Temple's bound for Be₂H₄¹¹⁺ as an evenly spaced chain

Nuclei 1–6, of charges 4, 1, 1, 1, 1, 4, are fixed on the z axis at 0, 0.5, 1, 1.5, 2 and 2.5. An electron in ℝ³, at distances r₁, …, r₆ from them, has H = −½Δ − 4/r₁ − 1/r₂ − 1/r₃ − 1/r₄ − 1/r₅ − 4/r₆ in atomic units. We enclose its ground energy E from a trial function's mean ⟨H⟩ and variance σ².

Bounds are rounded outwards (lower ones down, upper ones up), and gaps come from the printed numbers. Each basis's ⟨H⟩ and Eckart's numerator are rounded up, and ρ and Eckart's denominator down.

The point group D∞h makes the sites within {1,6}, {2,5} and {3,4} equivalent. The distances, which the sums use unrounded, are
site | to 1 | to 2 | to 3 | to 4 | to 5 | to 6 | others' charge/distance, summed | ⟨H⟩ in its 1s orbital
1 | 0 | 0.5 | 1 | 1.5 | 2 | 2.5 | 5.77 | −13.7
2 | 0.5 | 0 | 0.5 | 1 | 1.5 | 2 | 13.7 | −8.18
3 | 1 | 0.5 | 0 | 0.5 | 1 | 1.5 | 11.7 | −8.27

The ground state has no node, so the group leaves it unchanged, and all trial functions below are invariant too. If ρ is at most the next level of that symmetry, then ⟨(H−E)(H−ρ)⟩ ≥ 0, so E ≥ ⟨H⟩ − σ²/(ρ − ⟨H⟩) once ⟨H⟩ < ρ. Birman–Schwinger with N Sturmian shells on each of the 6 sites and a bounded tail certifies these floors under the first three such levels:
N | lowest | second | third | time
2 | −22.6 | −13.7 | −11.6 | 30 ms
4 | −17.0 | −10.9 | −7.16 | 20 ms
6 | −15.2 | −10.4 | −6.27 | 30 ms
8 | −14.6 | −10.3 | −6.08 | 40 ms
12 | −14.2 | −10.2 | −5.99 | 0.1 s
20 | −14.00 | −10.08 | −5.953 | 0.5 s
So take ρ = −10.1.

As a first trial function u, add up
e^(−1.5rᵢ²) + 10e^(−8rᵢ²) + 7e^(−50rᵢ²) for i = 1,6;
2e^(−1.5rᵢ²) + 2e^(−8rᵢ²) for i = 2,5;
−e^(−1.5rᵢ²) + e^(−8rᵢ²) for i = 3,4.
With T = −½Δ and V = T − H, normalized u has ⟨T⟩ = 7.94, ⟨V⟩ = 21.75, ‖Tu‖² = 224.5, 2⟨Tu,Vu⟩ = 669.1 and ⟨V²⟩ = 693.6. So ⟨H⟩ is in [−13.81, −13.80] and σ² = ‖Hu‖² − ⟨H⟩² ≈ 224.5 − 669.1 + 693.6 − 190.5, from unrounded integrals, is at most 58.5, which gives E ≥ −13.81 − 58.5/3.7 ≥ −29.7.

Now give each site Gaussians with exponents 0.4×2.5ʲ, j = 0–31 for s, 1–10 for p, 1–6 for d and 2–4 for f, and keep their combinations of that symmetry; the interval integrals take 15 s. Temple uses the Ritz vector, and Lehmann's bound is Temple's maximized over the basis, which grows in j or in angular momentum, whichever gives the smaller σ². The split is the percentage of σ² within 0.03 of a site, from 0.03 to 0.3, and beyond 0.3 (uncertified).
basis | size | ⟨H⟩ | σ² ≤ | split | Temple | Lehmann | its gap/(−E)
s, j≤3 | 12 | −13.31 | 60.0 | 40/53/7 | −32.1 | −17.7 | 31%
s, j≤6 | 21 | −13.91 | 43.6 | 87/13/<1 | −25.4 | −15.6 | 12%
s, j≤10 | 33 | −13.929 | 9.10 | 93/5/2 | −16.31 | −14.59 | 4.7%
s, j≤15 | 48 | −13.930 | 1.47 | 61/27/12 | −14.32 | −14.25 | 2.3%
s, j≤20 | 63 | −13.930 | 0.672 | 14/59/27 | −14.11 | −14.10 | 1.2%
sp, j≤20 | 93 | −13.9513 | 0.112 | 81/15/4 | −13.981 | −13.978 | 0.19%
sp, j≤25 | 108 | −13.95134 | 0.0318 | 34/51/15 | −13.9596 | −13.9585 | 0.051%
spd, j≤25 | 126 | −13.95155 | 0.0103 | 91/5/4 | −13.9543 | −13.9541 | 0.018%
spd, j≤31 | 144 | −13.951555 | 0.00163 | 43/29/28 | −13.95198 | −13.95192 | 0.0026%
spdf, j≤31 | 153 | −13.951559 | 0.00121 | 55/18/27 | −13.95188 | −13.95185 | 0.0021%
In the last row Temple's bound is 0.00121/3.85 ≈ 0.00031 under ⟨H⟩, and beats the Sturmian floor −14.00.

Raising the top exponent from 3.6×10⁹ to 8.7×10¹¹ divides σ² by 6.3 and lifts Temple's bound by 0.0023, while the unrounded ⟨H⟩ moves by less than 10⁻⁹. A missing cusp costs variance in proportion to (charge × ψ)² at the site. The best ψ has |ψ| = 3.1 at {1,6}, |ψ| = 0.81 at {2,5} and |ψ| = 0.28 at {3,4}, which, counting every site, predicts shares of 100%, <1% and <1%; within 0.03 of the sites, the row s, j≤10 has 100%, <1% and <1%. In the row s, j≤6, Lehmann's vector cuts Temple's error, measured from −13.951559, 6.9-fold although only 22% of it is the wanted state; 78% is the last row's second Ritz state, at −10.1.

Leaving out some of the 153 functions moves the two unrounded bounds as follows:
left out | ⟨H⟩ rises by | Lehmann falls by
j>10 | 8.4×10⁻⁵ | 0.35
exponents up to 1 | 0.00090 | 0.0025
p | 0.0086 | 0.062
d | 0.00018 | 0.0038
f | 3.3×10⁻⁶ | 7.5×10⁻⁵
those on {1,6} | 0.54 | 0.40
those on {2,5} | 0.0045 | 0.069
those on {3,4} | 0.00064 | 0.0019

With ρ = −13.7 from N = 2, Temple's last gap would be 0.0048 in place of 0.00031. Ignoring symmetry, ρ couldn't exceed the first excited level, about −13.8969 (uncertified), which would widen the gap at least 70-fold. Lehmann's method with two levels under ρ = −5.96 gives E ≥ −13.95170. Its floor for the second level of this symmetry, with the second Ritz value, puts that level in [−10.064607, −10.064528], which is [3.88695, 3.88718] above E. By Eckart's inequality, at most (⟨H⟩ − E)/(ρ − E) ≤ 0.00015/3.85 ≤ 3.9×10⁻⁵ of the last Ritz vector's squared norm lies outside the true state. Altogether −13.9517 ≤ E ≤ −13.951559.